Exactly solvable pieces for the SU(3) Heisenberg model on the star lattice, J = (1, 2/3)

SU(3) spins, each with three colours, sit on the infinite star lattice (3.12²). Its 2D cell has six sites (A1 to A6), and A6(0,−1) is A6 shifted by (0,−1) cells. Each cell's nine bonds form two symmetry classes:
class 1, J₁ = 1: A1–A2, A1–A3, A2–A3, A4–A5, A4–A6, A5–A6 (making triangles)
class 2, J₂ = 2/3: A1–A6(0,−1), A2–A4, A3–A5(−1,0) (making dimers)
H = Σ J Pᵢⱼ counts each bond once, and Pᵢⱼ swaps two sites' colours. Bound the ground-state energy per site, e.

Decimal bounds are rounded outwards (lower ones down, upper ones up). Gaps and percentages come from the printed numbers.

Let pₖ be the mean of ⟨P⟩ over class k. The classes have 1 and 1/2 bonds per site, so e = p₁ + (1/3)p₂. An operator inequality on a small piece, averaged over its symmetry copies, constrains p₁ and p₂ in any state. Minimizing e under such constraints gives a lower bound. A piece's sites are numbered as listed. The sum C of all swaps within a set equals Σ (column − row) over the boxes of its Young diagram, which has at most three rows, and subsets' diagrams combine by the Littlewood–Richardson rule. Diagrams are given by row lengths, in the order of the C terms.

Single bonds allow −1 ≤ p₁, p₂ ≤ 1, so e ≥ −4/3, with the optimum p = (−1, −1).

Stars.
(a) On the three-arm star {A1, A2, A3, A6(0,−1)}, P₁₂+P₁₃+P₁₄ = C(1…4) − C(2…4) has minimum −2, at [2,1,1] [2,1] (C = −2, 0), and next −1, at [3,1] [3] (C = 2, 3). Its bonds 1–2, 1–3 (class 1) and 1–4 (class 2) give 2p₁ + p₂ ≥ −2, which the last optimum's −3 violates.
By p₁ ≥ −1 and (a), e = (1/3)p₁ + (1/3)(2p₁ + p₂) ≥ −1/3 − 2/3 = −1, now at p = (−1, 0).

Simplices gain nothing, as p = (−1, 0) still satisfies the one inequality kept for these pieces: 3p₁ ≥ −3, from equal weights on the triangle {A1, A2, A3}.

Pieces with weighted inner bonds gain nothing, as p = (−1, 0) still satisfies all 3 inequalities kept for these pieces, which aren't listed here.

Trial states give upper bounds.
A group of n sites, antisymmetrized in n colours, has P = −1 inside. Between groups of n and m sites with s colours in common, ⟨P⟩ = s/(nm).
Colour {A1} with 1, {A2, A3} with 2,3, {A4} with 1 and {A5, A6} with 2,3, and repeat in every cell. Then p₁ = (2 × (−1) + 4 × 0)/6 = −1/3 and p₂ = (2 × 0 + 1/2)/3 = 1/6, so e ≤ −5/18 < −0.2777.
Colour {A1, A2, A3} with 1,2,3 and {A4, A5, A6} with 1,2,3, and repeat in every cell. Then p₁ = −1 and p₂ = 1/3, so e ≤ −8/9 < −0.8888.
Random colours have e = 4/9, and the second state gains 4/3 on that.

Each row keeps the pieces above it, except in the last column. Gaps run from the exact fractions above to the −8/9 of the second state, relative to that gain.
pieces added | inequalities kept for these pieces (the strongest for each left side) | e ≥ | gap | e ≥ from these and single bonds
single bonds | 4 | −1.3334 | 33% | −1.3334
stars | 3 | −1.0000 | 8.3% | −1.0000
simplices | 1 | −1.0000 | 8.3% | −1.3334
pieces with weighted inner bonds | 3 | −1.0000 | 8.3% | −1.3334
Of the inequalities kept in all rows together, five aren't printed above, as no bound in the table needs them.

So −1.0000 ≤ e ≤ −0.8888. The second state leaves slack 0 in p₁ ≥ −1 and 1/3 in (a). Multiplied by 1/3 and 1/3, that is 0% and 100% of the gap of 1/9. With e ≤ −8/9, single bonds and the lettered inequalities force p₁ ≤ −0.666; −0.667 ≤ p₂ ≤ 0.334. Separable pairs have p₁ ≥ 0, so there are entangled bonds in class 1.

Varying J₂ alone needs no new inequality. The bound is then a broken line:
J₂ | optimal p | e ≥
0 to 1 | (−1, 0) | −1
1 to 2 | (−1/2, −1) | −1/2 − (1/2)J₂